12 repelling beads joined by 20 springs

Classical beads a to l move in a plane. Each of the springs ab, ac, al, bc, be, bk, cd, de, df, ef, eh, fg, gh, gi, hi, hk, ij, jk, jl, kl has the energy r²/2, and each of the 66 pairs of beads adds −ln r, r being their distance. Springs can cross. Enclose the lowest energy E₀.

Bounds are rounded outwards (lower ones down, upper ones up), the best c down, and energies in other dimensions up. Gaps come from the printed bounds.

For any w > 0, −ln r ≥ m(w) − wr²/2 with m = (1 + ln w)/2, and equality at w = 1/r². Giving each pair a weight w leaves Σ m(w) plus a quadratic form in the positions, with the matrix Ω = L − L(w), where L is the springs' graph Laplacian and L(w) that of the weights. So Ω ⪰ 0 proves E₀ ≥ Σ m(w).

Equal weights. The degrees are 3, 4, 3, 3, 4, 3, 3, 4, 3, 3, 4, 3, and det(λ − L) = λ(λ − 1)²(λ − 3)²(λ − 4)²(λ − 5)³(λ² − 9λ + 16). Its lowest nonzero root, 1, must cover the eigenvalue 12w of L(w), so w = 0.08333 (rounded down) and E₀ ≥ −49.01.

Paths. There are 20, 26, 16, 4 pairs at graph distances D = 1, 2, 3, 4. Try w = c/D². By Cauchy–Schwarz a pair's r² is at most D times the sum of r² along a shortest path, so it loads each spring there by c/D, shared equally among such paths. The loads, divided by c, are
be bk eh hk: 1 + 4/2 + (23/6)/3 + 1/4 = 4.5278
al cd fg ij: 1 + 3/2 + (19/6)/3 + 1/4 = 3.8056
ac df gi jl: 1 + 2/2 + 2/3 + (2/3)/4 = 2.8333
ab bc de ef gh hi jk kl: 1 + 2/2 + (3/2)/3 + (2/3)/4 = 2.6667
Loads up to 1 keep Ω ⪰ 0, so c ≈ 0.2209. The unrounded c gives m ≈ −0.2551, −0.9483, −1.3537, −1.6414 and E₀ ≥ −57.99. Testing Ω directly allows c = 0.3641, for −41.49.

Free weights. E is convex in the Gram matrix of the beads, so its minimum in 11 dimensions is easy to find, and its unrounded distances give the best w, here rounded down.
pairs | D | r | w | m
ab bc de ef gh hi jk kl | 1 | 1.365 | 0.536 | 0.18819
ac df gi jl | 1 | 1.860 | 0.289 | −0.12066
al cd fg ij | 1 | 2.206 | 0.205 | −0.29237
be bk eh hk | 1 | 2.109 | 0.224 | −0.24805
ad aj cf cl dg fi gj il | 2 | 3.759 | 0.0707 | −0.82465
ae bf bj ck dh ei gk hl | 2 | 3.473 | 0.0829 | −0.74506
ak bd bl ce eg fh hj ik | 2 | 2.552 | 0.153 | −0.43866
bh ek | 2 | 2.982 | 0.112 | −0.59463
af cj di gl | 3 | 4.837 | 0.0427 | −1.07678
ah bg bi ch dk ej el fk | 3 | 4.088 | 0.0598 | −0.90837
ai cg dl fj | 3 | 4.980 | 0.0403 | −1.10570
ag ci dj fl | 4 | 5.316 | 0.0353 | −1.17194
Ω has the diagonal 1.415, 1.777, 1.415, 1.415, 1.777, 1.415, 1.415, 1.777, 1.415, 1.415, 1.777, 1.415, and exact elimination finds only the positive pivots 1.41, 1.62, 0.758, 0.775, 1.08, 0.338, 0.574, 0.741, 0.222, 0.03, 0.02. So E₀ ≥ −39.080. Weights of 14 digits (0.01 s) give −39.031449, and with the best of 150 descents in 2D,
−39.031449 ≤ E₀ ≤ −39.031448.

Relative to the spring energy, which the virial theorem fixes at 33, the gap is 30% with equal weights, 57% with paths, 7.5% with the best c and under 0.0001% with free weights. The relaxed optimum spans 2 dimensions (numerically), with Σx² = 32.7, 32.7 along its principal axes. In 1D the best found is −21.122.